A one-particle bond with moving nuclei: masses 150, 30 and 1 and charges 0.9, 0.9 and −1

In the 3D continuum (ħ = 1), three particles with masses 150, 30 and 1 and charges 0.9, 0.9 and −1 have
H = p₁²/300 + p₂²/60 + p₃²/2 + 0.81/r₁₂ − 0.9/r₁₃ − 0.9/r₂₃.
E is the bottom of the spectrum at zero total momentum.

Final and intermediate bounds are rounded outwards (lower ones down, upper ones up) unless uncertified, with their coefficients and those of P rounded in the safe direction. Gaps come from the printed bounds.

1. Trial states. Any state's mean energy bounds E from above. With R = r₁₂, take ψ² = Rⁿ exp(−r₁₃ − r₂₃ − (b − 1)R). Integrating out particle 3 leaves R the weight (3 + 3R + R²)Rⁿ⁺²e^(−bR), and a factor 1/r₁₃ replaces the bracket by 3 + 3R. Below, the integrals are in units of n!/bⁿ⁺¹. By parts, ψ = e^(−F) has ⟨pᵢ²⟩ = ⟨∇ᵢ²F⟩/2. With ⟨1/r₂₃⟩ = ⟨1/r₁₃⟩, that gives ⟨p₃²⟩ = ⟨1/r₁₃⟩ and ⟨p₁²⟩ = ⟨p₂²⟩ = ⟨2/r₁₃ + 2(b − 1)/R − n/R²⟩/4. The kinetic energy is T = 0.51⟨1/r₁₃⟩ + (2(b − 1)⟨1/R⟩ − n⟨1/R²⟩)/200, and the net attraction is V = 1.8⟨1/r₁₃⟩ − 0.81⟨1/R⟩. The best dilation gives −V²/(4T). A scan up to n = 24 suggests the last of these:
n = 0, b = 1.2: the norm is 6/1.2² + 18/1.2³ + 24/1.2⁴ ≈ 26.1574, and ⟨1/r₁₃⟩ ≈ (6/1.2² + 18/1.2³)/26.1574 ≈ 0.55752 and ⟨1/R⟩ ≈ (3/1.2 + 6/1.2² + 6/1.2³)/26.1574 ≈ 0.38761.
So T ≤ 0.28512, V ≥ 0.68957 and E ≤ −0.68957²/(4·0.28512) ≤ −0.4169.
n = 4, b = 2.9: the norm is 90/2.9² + 630/2.9³ + 1680/2.9⁴ ≈ 60.285799, and ⟨1/r₁₃⟩ ≈ (90/2.9² + 630/2.9³)/60.285799 ≈ 0.605995, ⟨1/R⟩ ≈ (15/2.9 + 90/2.9² + 210/2.9³)/60.285799 ≈ 0.406139 and ⟨1/R²⟩ ≈ (3 + 15/2.9 + 30/2.9²)/60.285799 ≈ 0.194732.
So T ≤ 0.31288, V ≥ 0.76181 and E ≤ −0.76181²/(4·0.31288) ≤ −0.4637.
n = 12, b = 6: the norm is 546/6² + 8190/6³ + 43680/6⁴ ≈ 86.7870, and ⟨1/r₁₃⟩ ≈ (546/6² + 8190/6³)/86.7870 ≈ 0.61165, ⟨1/R⟩ ≈ (39/6 + 546/6² + 2730/6³)/86.7870 ≈ 0.39528 and ⟨1/R²⟩ ≈ (3 + 39/6 + 182/6²)/86.7870 ≈ 0.16772.
So T ≤ 0.32165, V ≥ 0.78079 and E ≤ −0.78079²/(4·0.32165) ≤ −0.4738.

2. Fixed nuclei, from below. Dropping p₁² and p₂² can only lower E (Brattsev and Epstein). With r₁ and r₂ for r₁₃ and r₂₃, in units of length 10/9, E is at least 0.81 times the least value of ε + 0.9/R, where ε is the lowest level of h = −∇²/2 − 1/r₁ − 1/r₂ with centres R apart. Put ξ = (r₁ + r₂)/R, η = (r₂ − r₁)/R, x = η² and ψ = (ξ + c)^σ·e^(−pξ)P(x), with σ = 2R/(2p) − 1. Then hψ/ψ + 2p²/R² = (GP/P − f)/(2r₁r₂), where y = 1/(ξ + c),
f = σ[2pc + σ + 1 − 2(p(c² − 1) + cσ)y + (σ − 1)(c² − 1)y²] and GP = (1 − x)(p²P − 2P′ − 4xP″) + 4xP′.
By Barta's inequality, P > 0 and GP ≥ P·max f prove that h is at least −2p²/R². P comes from the power series, and a polynomial is nonnegative on [0, 1] if its coefficients' running sums are.
R = 1.2, p = 0.997: σ = 2.4/1.994 − 1 ≈ 0.20361, and c = 0.92 gives f ≤ 0.6186 − 0.0139y + 0.0250y² ≤ 0.6186 for 0 < y ≤ 1/1.92. P = 1 + 0.187x has GP − 0.6186P = 0.001409 + 0.198192483x − 0.185879683x² ≥ 0. So R²ε ≥ −1.988018.
R = 2.9, p = 1.99: σ = 5.8/3.98 − 1 ≈ 0.45729, and c = 0.9 gives f ≤ 2.305 − 0.030y + 0.048y² ≤ 2.305 for 0 < y ≤ 1/1.9. P = 1 + 0.82x + 0.19x² has GP − 2.305P = 0.0151 + 0.037082x + 0.867187x² − 0.752419x³ ≥ 0. So R²ε ≥ −7.9202.
R = 6.2, p = 3.6: σ = 12.4/7.2 − 1 ≈ 0.72222, and c = 0.9 gives f ≤ 5.924 + 0.050y + 0.039y² ≤ 5.962 for 0 < y ≤ 1/1.9. P = 1 + 3.49x + 2.7x² + 0.92x³ + 0.18x⁴ has GP − 5.962P = 0.018 + 0.00302x + 0.0642x² + 0.00616x³ + 2.29644x⁴ − 2.3328x⁵ ≥ 0. So R²ε ≥ −25.92.

3. Between those distances. R²ε is concave, since in units of R the operator R²h is linear in R. So it lies above its chords, and for U = ε + 0.9/R:
R ≤ 0.68: the united atom gives R²ε ≥ −2R², and U ≥ −0.677.
0.68 to 1.2: R²ε ≥ 0.465 − 2.045R, so U ≥ 0.465/R² − 1.145/R ≥ −0.705, with the minimum at R ≈ 0.812.
1.2 to 2.9: R²ε ≥ 2.199 − 3.490R, so U ≥ 2.199/R² − 2.59/R ≥ −0.763, with the minimum at R ≈ 1.70.
2.9 to 6.2: R²ε ≥ 7.899 − 5.455R, so U ≥ 7.899/R² − 4.555/R ≥ −0.657, with the minimum at R ≈ 3.47.
R ≥ 6.2: ε rises with R (Lieb and Simon), so U ≥ −25.92/6.2² ≥ −0.675.
So E ≥ −0.81·0.763 ≥ −0.6181.

Result: −0.6181 ≤ E ≤ −0.4738. The gap is 30.5% of the trial state's total binding, 0.4738. The continuum starts with the atom of particles 1 and 3, at −(150/151)·0.9²/2 = −243/604. So the system is bound by at least 0.0714, against 0.0145 from n = 0. The exact fixed-nucleus curve, which guided each R and p, would give −0.531 as the lower bound (uncertified).

Second case. Three particles with masses 150, 30 and 1 and charges 1, 1 and −1 have
H = p₁²/300 + p₂²/60 + p₃²/2 + 1/r₁₂ − 1/r₁₃ − 1/r₂₃.

1. Trial states. The kinetic energy is T = 0.51⟨1/r₁₃⟩ + (2(b − 1)⟨1/R⟩ − n⟨1/R²⟩)/200, and the net attraction is V = 2⟨1/r₁₃⟩ − ⟨1/R⟩. The best dilation gives −V²/(4T). A scan up to n = 24 suggests the last of these:
n = 0, b = 1.1: the norm is 6/1.1² + 18/1.1³ + 24/1.1⁴ ≈ 34.87467, and ⟨1/r₁₃⟩ ≈ (6/1.1² + 18/1.1³)/34.87467 ≈ 0.529965 and ⟨1/R⟩ ≈ (3/1.1 + 6/1.1² + 6/1.1³)/34.87467 ≈ 0.349647.
So T ≤ 0.27064, V ≥ 0.71028 and E ≤ −0.71028²/(4·0.27064) ≤ −0.4660.
n = 4, b = 2.7: the norm is 90/2.7² + 630/2.7³ + 1680/2.7⁴ ≈ 75.9652, and ⟨1/r₁₃⟩ ≈ (90/2.7² + 630/2.7³)/75.9652 ≈ 0.58386, ⟨1/R⟩ ≈ (15/2.7 + 90/2.7² + 210/2.7³)/75.9652 ≈ 0.37610 and ⟨1/R²⟩ ≈ (3 + 15/2.7 + 30/2.7²)/75.9652 ≈ 0.16680.
So T ≤ 0.30083, V ≥ 0.79162 and E ≤ −0.79162²/(4·0.30083) ≤ −0.5207.
n = 13, b = 6: the norm is 630/6² + 10080/6³ + 57120/6⁴ ≈ 108.24074, and ⟨1/r₁₃⟩ ≈ (630/6² + 10080/6³)/108.24074 ≈ 0.592814, ⟨1/R⟩ ≈ (42/6 + 630/6² + 3360/6³)/108.24074 ≈ 0.370060 and ⟨1/R²⟩ ≈ (3 + 42/6 + 210/6²)/108.24074 ≈ 0.146279.
So T ≤ 0.31134, V ≥ 0.81556 and E ≤ −0.81556²/(4·0.31134) ≤ −0.5340.

2. Fixed nuclei, from below. With r₁ and r₂ for r₁₃ and r₂₃, E is at least the least value of ε + 1/R, where ε is the lowest level of h = −∇²/2 − 1/r₁ − 1/r₂ with centres R apart.
R = 1.5, p = 1.19: σ = 3/2.38 − 1 ≈ 0.26050, and c = 0.9 gives f ≤ 0.887 − 0.004y + 0.037y² ≤ 0.896 for 0 < y ≤ 1/1.9. P = 1 + 0.26x + 0.02x² has GP − 0.896P = 0.0001 + 0.039126x + 0.042216x² − 0.028322x³ ≥ 0. So R²ε ≥ −2.8322.
R = 3.5, p = 2.3: σ = 7/4.6 − 1 ≈ 0.52174, and c = 0.9 gives f ≤ 2.954 − 0.033y + 0.048y² ≤ 2.954 for 0 < y ≤ 1/1.9. P = 1 + 1.16x + 0.36x² has GP − 2.954P = 0.016 + 0.05976x + 1.90456x² − 1.9044x³ ≥ 0. So R²ε ≥ −10.58.
R = 8.1, p = 4.57: σ = 16.2/9.14 − 1 ≈ 0.77243, and c = 0.9 gives f ≤ 7.724 + 0.268y + 0.034y² ≤ 7.875 for 0 < y ≤ 1/1.9. P = 1 + 6.5x + 8.55x² + 4.88x³ + 1.6x⁴ has GP − 7.875P = 0.0099 + 0.07945x + 0.082795x² + 0.282417x³ + 34.097528x⁴ − 33.41584x⁵ ≥ 0. So R²ε ≥ −41.7698.

3. Between those distances. R²ε is concave, since in units of R the operator R²h is linear in R. So it lies above its chords, and for U = ε + 1/R:
R ≤ 0.73: the united atom gives R²ε ≥ −2R², and U ≥ −0.631.
0.73 to 1.5: R²ε ≥ 0.609 − 2.295R, so U ≥ 0.609/R² − 1.295/R ≥ −0.689, with the minimum at R ≈ 0.941.
1.5 to 3.5: R²ε ≥ 2.978 − 3.874R, so U ≥ 2.978/R² − 2.874/R ≥ −0.694, with the minimum at R ≈ 2.07.
3.5 to 8.1: R²ε ≥ 13.153 − 6.781R, so U ≥ 13.153/R² − 5.781/R ≥ −0.636, with the minimum at R ≈ 4.55.
R ≥ 8.1: ε rises with R (Lieb and Simon), so U ≥ −41.7698/8.1² ≥ −0.637.
So E ≥ −0.694.

Result: −0.694 ≤ E ≤ −0.5340. The gap is 30.0% of the trial state's total binding, 0.5340. The continuum starts with the atom of particles 1 and 3, at −(150/151)·1²/2 = −75/151. So the system is bound by at least 0.0373, which the state with n = 0 fails to prove. The exact fixed-nucleus curve would give −0.603 as the lower bound (uncertified).